Two-electron density-matrix bounds for HSO⁺ with S–H at 1.7 Å, (8e, 7o)

The model geometry is Cs, with these bond lengths in Å: S–O 1.45; S–H 1.40. Angle: H–S–O 104°. From there S–H is set to 1.7 Å, the pieces moving rigidly. H is the Coulomb Hamiltonian of 8 electrons in the 7 natural orbitals of a ¹A′ CASSCF/cc-pVDZ solution, with 8 inner orbitals (7 a′, 1 a″) kept full. This finite model is defined by its integrals in double precision, and its lower bounds say nothing about the continuum.

Orbitals (Cs labels; main atomic weights):
1 (a′): in-plane π(S–O); O 2p 53%, S 3p 36%
2 (a′): σ(S–O); O 2p 65%, S 3p 32%
3 (a′): mixed; O 2p 37%, H 1s 35%
4 (a″): π(S–O); O 2p 57%, S 3p 41%
5 (a″): π*(S–O); S 3p 55%, O 2p 41%
6 (a′): σ*(S–H); H 1s 50%, S 3p 30%
7 (a′): σ*(S–O); S 3p 46%, O 2p 23%, non-valence 13%

The determinant Φ with occupations |2222000⟩ lies at −472.5091 hartree. E is H's lowest singlet eigenvalue, in millihartree (mEh) from there, and −E will be called the correlation energy. How closely does each positivity condition bound E, and what does it forbid?

Energy bounds are rounded outwards (lower ones down, upper ones up). The gaps and percentages that follow come from the printed numbers, and are rounded down where marked ≥.

⟨H⟩ is linear in the one- and two-electron density matrices (the moments), so its minimum under conditions that every state obeys is a lower bound, here certified in interval arithmetic. The minimizing moments are called the optimum. With annihilators a, occupations n = a†a and their total N, ⟨B†B⟩ ≥ 0 for any linear combination B of monomials aa (D), a†a† (Q) or a†a (G). For aaa (T1) or a†aa (T2), the three-electron terms cancel in ⟨B†B + BB†⟩ ≥ 0. The moments are spin-invariant, and obey the sum rules ⟨X(N − 8)⟩ = ⟨XS_z⟩ = 0 for X = 1 or a†a. So the 8 electrons form 10 singlet and 18 triplet pairs, and the 6 holes 6 and 9. The 365 distinct moments fill blocks of these sizes.
operators | A′ | A″
D, Q, spin 0 | 18 | 10
D, Q, spin 1 | 11 | 10
G, spin 0 | 29 | 20
G, spin 1 | 29 | 20
T1, spin 1/2 | 60 | 52
T1, spin 3/2 | 15 | 20
T2, spin 1/2 | 185 | 158
T2, spin 3/2 | 75 | 72

H couples Φ by V = 188 mEh to a function with occupations |2220200⟩ that lies Δ = 671 above it, so those two alone reach about Δ/2 − √(V² + Δ²/4) = −49. Full CI (260 ¹A′ functions) gives a state Ψ with the leading weights |2222000⟩ 0.906, |2220200⟩ 0.034, |2202020⟩ 0.019, |2121101⟩ 0.013, |1221110⟩ 0.0073, |2022002⟩ 0.0049 and occupations 1.982, 1.968, 1.952, 1.902, 0.100, 0.064, 0.033. Ψ proves E ≤ −139.670 and is numerically exact, so a lower bound's gap to that is its own slack. Among cheaper upper bounds, CISD (51 functions) gives −127.9, CISDT (134 functions) gives −131.0 and CISDTQ (222 functions) gives −139.10.

In the ladder, Pauli caps each spin orbital at one electron. An eigenvalue is the least value of a condition's mean square over B with coefficients of norm 1, and the last column has those below −10⁻⁵ of the next two conditions, at each optimum.
conditions | E ≥ | gap | gap over −E | seconds | eigenvalues
D | −4365 | 4225.33 | 3025% | 0.06 | Q −3.0, G −12
D+Pauli | −3368 | 3228.33 | 2311% | 0.06 | Q −1.0, G −5.1
DQ | −812 | 672.33 | 481% | 0.09 | G −1.3, T1 −0.33
DG | −164.1 | 24.43 | 17% | 0.1 | Q −0.068, T1 −0.056
DQG | −151.49 | 11.82 | 8.5% | 0.2 | T1 −0.012, T2 −0.023
DQG+T1 | −145.25 | 5.58 | 4.0% | 0.3 | T2 −0.0045
DQG+T2 | −140.458 | 0.788 | 0.56% | 1.7 | T1 −0.00004
DQG+T1+T2 | −140.457 | 0.787 | 0.56% | 2.0 | –

D alone lets orbital 2 [σ(S–O)] hold 3.03 electrons, and Pauli closes 24% of the D gap.

The D+Pauli optimum violates Q, for example on orbitals 4 [π(S–O)] and 5 [π*(S–O)]. Take B₁ = a†₄↑a†₅↓ and B₂ = a†₄↓a†₅↑.
rounded mean of | Ψ | D+Pauli
B₁†B₁ = (1−n₄↑)(1−n₅↓) = 1 − n₄↑ − n₅↓ + n₄↑n₅↓ | 0.012 | −0.151
B₂†B₂ = (1−n₄↓)(1−n₅↑) = 1 − n₄↓ − n₅↑ + n₄↓n₅↑ | 0.012 | −0.151
B₁†B₂ = a₅↓a₄↑a†₄↓a†₅↑ = a†₄↓a†₅↑a₅↓a₄↑ | −0.011 | 0.560
The last column's −0.151 for B₁ is already impossible, and the cross term makes it worse. For B = B₁ − B₂, ⟨B†B⟩ = −0.151 − 0.151 − 2×0.560 = −1.422, against 0.046 in Ψ. In all, Q closes 79% of the D+Pauli gap. Imposing this 2×2 block alone gives E ≥ −3305, or 2.5% of the gain from Q. All of Q on these 2 orbitals gives E ≥ −3257, or 4.3% of that gain.

The DQ optimum violates G, for example on orbitals 2 [σ(S–O)], 4 [π(S–O)], 5 [π*(S–O)] and 7 [σ*(S–O)]. Take B₁ = a†₅↑a₄↑, B₂ = a†₄↓a₅↓ and B₃ = a†₂↑a₇↑.
rounded mean of | Ψ | DQ
B₁†B₁ = n₄↑(1−n₅↑) = n₄↑ − n₄↑n₅↑ | 0.949 | 0.769
B₂†B₂ = (1−n₄↓)n₅↓ = n₅↓ − n₄↓n₅↓ | 0.048 | 0.166
B₃†B₃ = (1−n₂↑)n₇↑ = n₇↑ − n₂↑n₇↑ | 0.015 | 0.156
B₁†B₂ = a†₄↑a₅↑a†₄↓a₅↓ = a†₄↑a†₄↓a₅↓a₅↑ | −0.183 | −0.356
B₁†B₃ = a†₄↑a₅↑a†₂↑a₇↑ = −a†₂↑a†₄↑a₇↑a₅↑ | −0.045 | −0.311
B₂†B₃ = a†₅↓a₄↓a†₂↑a₇↑ = −a†₂↑a†₅↓a₇↑a₄↓ | 0.015 | −0.008
For B = B₁ + B₂ + B₃, the last column gives ⟨B†B⟩ = 0.769 + 0.166 + 0.156 − 2×0.356 − 2×0.311 − 2×0.008 = −0.259, against 0.586 in Ψ. In all, G closes 98% of the DQ gap. Imposing this 3×3 block alone gives E ≥ −801, or 1.7% of the gain from G. All of G on these 4 orbitals gives E ≥ −680, or 20% of that gain.

The DG optimum violates Q, for example on orbitals 1 [in-plane π(S–O)], 3 [mixed] and 6 [σ*(S–H)]. Take B₁ = a†₆↑a†₆↓, B₂ = a†₃↑a†₃↓ and B₃ = a†₁↑a†₁↓.
rounded mean of | Ψ | DG
B₁†B₁ = (1−n₆↑)(1−n₆↓) = 1 − n₆↑ − n₆↓ + n₆↑n₆↓ | 0.959 | 0.957
B₂†B₂ = (1−n₃↑)(1−n₃↓) = 1 − n₃↑ − n₃↓ + n₃↑n₃↓ | 0.020 | 0.046
B₃†B₃ = (1−n₁↑)(1−n₁↓) = 1 − n₁↑ − n₁↓ + n₁↑n₁↓ | 0.002 | 0.008
B₁†B₂ = a₆↓a₆↑a†₃↑a†₃↓ = a†₃↑a†₃↓a₆↓a₆↑ | −0.138 | −0.172
B₁†B₃ = a₆↓a₆↑a†₁↑a†₁↓ = a†₁↑a†₁↓a₆↓a₆↑ | −0.037 | −0.059
B₂†B₃ = a₃↓a₃↑a†₁↑a†₁↓ = a†₁↑a†₁↓a₃↓a₃↑ | 0.006 | −0.019
For B = B₁ + 3B₂ + 3B₃, the last column gives ⟨B†B⟩ = 0.957 + 9×0.046 + 9×0.008 − 6×0.172 − 6×0.059 − 18×0.019 = −0.285, against 0.215 in Ψ. In all, Q closes 52% of the DG gap. Imposing this 3×3 block alone gives E ≥ −163.0, or 8.7% of the gain from Q. All of Q on these 3 orbitals gives E ≥ −162.3, or 14% of that gain.

The DQG optimum violates T1, for example on orbitals 1 [in-plane π(S–O)], 3 [mixed] and 6 [σ*(S–H)]. Take B₁ = a₃↓a₃↑a₁↑ and B₂ = a₆↓a₆↑a₁↑ (braces are anticommutators).
rounded mean of | Ψ | DQG
{B₁†, B₁} = n₁↑n₃↑n₃↓ + (1−n₁↑)(1−n₃↑)(1−n₃↓) = 1 − n₁↑ − n₃↑ − n₃↓ + n₁↑n₃↑ + n₁↑n₃↓ + n₃↑n₃↓ | 0.964 | 0.966
{B₂†, B₂} = n₁↑n₆↑n₆↓ + (1−n₁↑)(1−n₆↑)(1−n₆↓) | 0.022 | 0.015
{B₁†, B₂} = [n₁↑ + (1−n₁↑)]a†₃↑a†₃↓a₆↓a₆↑ = a†₃↑a†₃↓a₆↓a₆↑ | −0.138 | −0.144
In the last column the cross term's size exceeds the Cauchy–Schwarz limit √(0.966×0.015) = 0.120. For B = B₁ + 6B₂, ⟨B†B + BB†⟩ = 0.966 + 36×0.015 − 12×0.144 = −0.222, against 0.100 in Ψ. In all, T1 closes 53% of the DQG gap. Imposing this 2×2 block alone gives E ≥ −150.99, or 8.0% of the gain from T1. All of T1 on these 3 orbitals gives E ≥ −150.17, or 21% of that gain.

The DQG optimum violates T2, for example on orbitals 1 [in-plane π(S–O)], 2 [σ(S–O)], 3 [mixed], 6 [σ*(S–H)] and 7 [σ*(S–O)]. Take B₁ = a†₂↑a₃↑a₁↑ and B₂ = a†₇↑a₆↑a₃↑.
rounded mean of | Ψ | DQG
{B₁†, B₁} = n₁↑(1−n₂↑)n₃↑ + (1−n₁↑)n₂↑(1−n₃↑) = n₂↑ − n₁↑n₂↑ + n₁↑n₃↑ − n₂↑n₃↑ | 0.014 | 0.021
{B₂†, B₂} = n₃↑n₆↑(1−n₇↑) + (1−n₃↑)(1−n₆↑)n₇↑ | 0.008 | −0.001
{B₁†, B₂} = −[n₃↑ + (1−n₃↑)]a†₁↑a†₇↑a₆↑a₂↑ = −a†₁↑a†₇↑a₆↑a₂↑ | 0.008 | 0.011
The last column's −0.001 for B₂ is already impossible, and the cross term makes it worse. For B = B₁ − 2B₂, ⟨B†B + BB†⟩ = 0.021 − 4×0.001 − 4×0.011 = −0.027, against 0.014 in Ψ. In all, T2 closes 93% of the DQG gap. Imposing this 2×2 block alone gives E ≥ −150.49, or 9.1% of the gain from T2. All of T2 on these 5 orbitals gives E ≥ −146.71, or 43% of that gain.

The DQG+T1 optimum violates T2, for example on orbitals 4 [π(S–O)], 5 [π*(S–O)], 6 [σ*(S–H)] and 7 [σ*(S–O)]. Take B₁ = a†₇↓a₇↑a₅↑, B₂ = a†₆↓a₆↑a₅↑ and B₃ = a†₄↓a₅↑a₄↑.
rounded mean of | Ψ | DQG+T1
{B₁†, B₁} = n₅↑n₇↑(1−n₇↓) + (1−n₅↑)(1−n₇↑)n₇↓ = n₇↓ + n₅↑n₇↑ − n₅↑n₇↓ − n₇↑n₇↓ | 0.0070 | 0.0063
{B₂†, B₂} = n₅↑n₆↑(1−n₆↓) + (1−n₅↑)(1−n₆↑)n₆↓ | 0.0064 | 0.0047
{B₃†, B₃} = n₄↑(1−n₄↓)n₅↑ + (1−n₄↑)n₄↓(1−n₅↑) | 0.0018 | 0.0018
{B₁†, B₂} = [n₅↑ + (1−n₅↑)]a†₆↓a†₇↑a₇↓a₆↑ = a†₆↓a†₇↑a₇↓a₆↑ | −0.0009 | −0.0011
{B₁†, B₃} = −[n₅↑ + (1−n₅↑)]a†₄↓a†₇↑a₇↓a₄↑ = −a†₄↓a†₇↑a₇↓a₄↑ | −0.0019 | −0.0023
{B₂†, B₃} = −[n₅↑ + (1−n₅↑)]a†₄↓a†₆↑a₆↓a₄↑ = −a†₄↓a†₆↑a₆↓a₄↑ | −0.0013 | −0.0030
For B = B₁ + B₂ + 2B₃, the last column gives ⟨B†B + BB†⟩ = 0.0063 + 0.0047 + 4×0.0018 − 2×0.0011 − 4×0.0023 − 4×0.0030 = −0.0052, against 0.0060 in Ψ. In all, T2 closes 86% of the DQG+T1 gap. Imposing this 3×3 block alone gives E ≥ −145.18, or 1.5% of the gain from T2. All of T2 on these 4 orbitals gives E ≥ −145.18, or 1.5% of that gain.

The optima's moments, here and above, are uncertified. In this selection, n with no arrow counts both spins, and S is an orbital's spin.
rounded mean of | Ψ | DQG+T1+T2 | DQG+T1 | DQG | DQ
n₁ | 1.982 | 1.981 | 1.977 | 1.970 | 1.736
n₂ | 1.968 | 1.967 | 1.965 | 1.963 | 1.687
n₃ | 1.952 | 1.951 | 1.946 | 1.940 | 1.667
n₄ | 1.902 | 1.901 | 1.894 | 1.888 | 1.668
n₅ | 0.100 | 0.101 | 0.116 | 0.138 | 0.462
n₆ | 0.064 | 0.065 | 0.067 | 0.060 | 0.463
n₇ | 0.033 | 0.034 | 0.035 | 0.041 | 0.317
a†₅↑a†₅↓a₄↓a₄↑ | −0.183 | −0.183 | −0.195 | −0.196 | −0.356
a†₆↑a†₆↓a₃↓a₃↑ | −0.138 | −0.138 | −0.141 | −0.144 | −0.230
a†₇↑a†₇↓a₂↓a₂↑ | −0.075 | −0.076 | −0.082 | −0.082 | −0.315
S₄·S₅ | −0.016 | −0.015 | −0.015 | −0.012 | −0.003
S₂·S₇ | −0.013 | −0.012 | −0.013 | −0.014 | 0.000

So −140.457 ≤ E ≤ −139.670. CISD provably holds at least 127.9/151.49 ≥ 84.4% of the correlation energy by DQG, and 127.9/140.457 ≥ 91.0% by DQG+T1+T2.